Casimir bounds for a Heisenberg magnet on a graph of ten sites and 14 bonds

Site i has spin sᵢ and spin vector Sᵢ (ħ = 1). Enclose the lowest eigenvalue E₀ of
  (a) H = S₁·S₂ + 3S₂·S₃ + S₂·S₄ − S₃·S₄ + 3S₃·S₅ + 3S₃·S₆ + 3S₃·S₇ + 3S₄·S₅ + 3S₄·S₆ + S₄·S₇ + S₄·S₈ + S₄·S₉ + 3S₅·S₆ + S₇·S₁₀, with all spins 1
  (b) H = 2S₁·S₂ + 2S₂·S₃ + 3S₂·S₄ + 3S₃·S₄ + S₃·S₅ + S₃·S₆ + 2S₃·S₇ + S₄·S₅ + S₄·S₆ + 3S₄·S₇ + 2S₄·S₈ + 2S₄·S₉ + S₅·S₆ + 2S₇·S₁₀, with spin 3/2 on sites 1, 2, 7 and 10; 1/2 on sites 3, 4, 5, 6, 8 and 9

(a) Giving each term its own lowest eigenvalue, E₀ ≥ −55. Larger blocks can do better, and the addition of angular momenta solves some of them.

If the spins of two groups of sites add up to p ≥ q, the scalar product of their spin vectors is at least −q(p + 1). Allowing stars (a site with some of its neighbours), write H as the sum of the left sides in
  −S₃·S₄ ≥ −1
  S₂·(S₁ + S₃) ≥ −1·3 = −3
  2S₃·(S₂ + S₅ + S₆ + S₇) ≥ −2·1·5 = −10
  (1/2)S₄·(S₅ + S₆) ≥ −(1/2)·1·3 = −3/2
  S₄·(S₂ + S₅ + S₆ + S₇ + S₈ + S₉) ≥ −1·7 = −7
  (1/2)S₅·(S₄ + S₆) ≥ −3/2
  S₅·(S₃ + S₄ + S₆) ≥ −1·4 = −4
  (1/2)S₆·(S₄ + S₅) ≥ −3/2
  S₆·(S₃ + S₄ + S₅) ≥ −4
  S₇·(S₃ + S₁₀) ≥ −3
The shared terms add up: 1 + 2 = 3 for S₂·S₃; 2 + 1 = 3 for S₃·S₅, S₃·S₆, S₃·S₇; 1/2 + 1 + 1/2 + 1 = 3 for S₄·S₅, S₄·S₆, S₅·S₆. So E₀ ≥ −73/2 = −36.5.

Over all pairs of a group with total spin S, Σ Sᵢ·Sⱼ = [S(S+1) − Σ sᵢ(sᵢ+1)]/2. Allowing fully connected groups, write H as the sum of the left sides in
  −S₃·S₄ ≥ −1
  S₂·(S₁ + S₃) ≥ −3
  2S₃·(S₂ + S₅ + S₆ + S₇) ≥ −10
  S₄·(S₂ + S₅ + S₆ + S₇ + S₈ + S₉) ≥ −7
  S₇·(S₃ + S₁₀) ≥ −3
  S₃·S₅ + S₃·S₆ + S₅·S₆ ≥ (0 − 3·2)/2 = −3
  2[S₄·S₅ + S₄·S₆ + S₅·S₆] ≥ 2(0 − 3·2)/2 = −6
Here 1 + 2 = 3 for S₂·S₃, S₄·S₅, S₄·S₆, S₅·S₆; 2 + 1 = 3 for S₃·S₅, S₃·S₆, S₃·S₇. So E₀ ≥ −33. Allowing bipartite blocks (two groups with every bond between them) gains nothing.

For an upper bound, take the state with
  S₁ + S₃ + S₄ + S₁₀ (spin 4) and S₂ + S₅ + S₆ + S₇ + S₉ (spin 5) coupled to spin 1 up, with scalar product −24 and ⟨S₁ᶻ⟩ = ⟨S₃ᶻ⟩ = ⟨S₄ᶻ⟩ = ⟨S₁₀ᶻ⟩ = −1/2, ⟨S₂ᶻ⟩ = ⟨S₅ᶻ⟩ = ⟨S₆ᶻ⟩ = ⟨S₇ᶻ⟩ = ⟨S₉ᶻ⟩ = 3/5
  S₈ᶻ = 1
In a group of sites at its largest spin p, Sᵢ acts as sᵢ/p times the group's spin, and an inner bond gives sᵢsⱼ. The moments follow from a rule: if spins p and q are coupled to total spin S with Sᶻ = S, the first has the mean z component [S(S+1) + p(p+1) − q(q+1)]/(2S + 2). A bond between separate factors of the state gives ⟨Sᵢᶻ⟩⟨Sⱼᶻ⟩. This gives ⟨H⟩ = −6/5 + 3·(−6/5) − 6/5 − 1 + 3·(−6/5) + 3·(−6/5) + 3·(−6/5) + 3·(−6/5) + 3·(−6/5) − 6/5 − 1/2 − 6/5 + 3 − 6/5 = −261/10 = −26.1.

Hence −33 ≤ E₀ ≤ −26.1, a gap of 26% of the trial energy's depth below the spectrum's mean (at 0).

(b) Term by term, E₀ ≥ −73/2.

Allowing stars, write H as the sum of the left sides in
  S₁·S₂ ≥ −(3/2)·(5/2) = −15/4
  S₅·S₆ ≥ −(1/2)·(3/2) = −3/4
  S₇·S₁₀ ≥ −15/4
  S₂·(S₁ + S₃ + S₄) ≥ −(3/2)·(7/2) = −21/4
  S₃·(S₂ + S₄ + S₅ + S₆ + S₇) ≥ −(1/2)·(11/2) = −11/4
  S₄·(S₂ + S₃ + S₇ + S₈ + S₉) ≥ −11/4
  S₄·(S₂ + S₃ + S₅ + S₆ + S₇ + S₈ + S₉) ≥ −(1/2)·(13/2) = −13/4
  S₇·(S₃ + S₄ + S₁₀) ≥ −21/4
Here 1 + 1 = 2 for S₁·S₂, S₇·S₁₀, S₂·S₃, S₃·S₇, S₄·S₈, S₄·S₉; 1 + 1 + 1 = 3 for S₂·S₄, S₃·S₄, S₄·S₇. So E₀ ≥ −55/2 = −27.5.

Allowing fully connected groups, write H as the sum of the left sides in
  S₂·(S₁ + S₃) ≥ −(3/2)·3 = −9/2
  S₂·(S₁ + S₃ + S₄) ≥ −21/4
  2S₄·(S₂ + S₃ + S₇ + S₈ + S₉) ≥ −2·(1/2)·(11/2) = −11/2
  S₇·(S₃ + S₁₀) ≥ −9/2
  S₇·(S₃ + S₄ + S₁₀) ≥ −21/4
  S₃·S₄ + S₃·S₅ + S₃·S₆ + S₄·S₅ + S₄·S₆ + S₅·S₆ ≥ (0 − 4·(3/4))/2 = −3/2
Here 1 + 1 = 2 for S₁·S₂, S₂·S₃, S₃·S₇, S₇·S₁₀; 1 + 2 = 3 for S₂·S₄; 2 + 1 = 3 for S₃·S₄, S₄·S₇. So E₀ ≥ −53/2 = −26.5. Allowing bipartite blocks gains nothing.

For an upper bound, take the state with
  S₂ + S₈ + S₉ (spin 5/2) and S₁ + S₄ (spin 2) coupled to spin 1/2 down, with scalar product −7 and ⟨S₁ᶻ⟩ = 1/2, ⟨S₂ᶻ⟩ = −7/10, ⟨S₄ᶻ⟩ = 1/6, ⟨S₈ᶻ⟩ = ⟨S₉ᶻ⟩ = −7/30
  S₃ + S₁₀ (spin 2) and S₇ coupled to spin 1/2 up, with scalar product −9/2 and ⟨S₃ᶻ⟩ = 1/4, ⟨S₇ᶻ⟩ = −1/2, ⟨S₁₀ᶻ⟩ = 3/4
  the singlet S₅·S₆ = −3/4
This gives ⟨H⟩ = 2·(−63/20) + 2·(−7/10)·(1/4) + 3·(−21/20) + 3·(1/4)·(1/6) + 2·(−9/8) + 3·(1/6)·(−1/2) + 2·(−7/20) + 2·(−7/20) − 3/4 + 2·(−27/8) = −21.075.

Hence −26.5 ≤ E₀ ≤ −21.075, a gap of 26% of the trial energy's depth below the spectrum's mean (at 0). Numerically (uncertified) E₀ ≈ −23.4065, so the lower bound has 57% of the slack.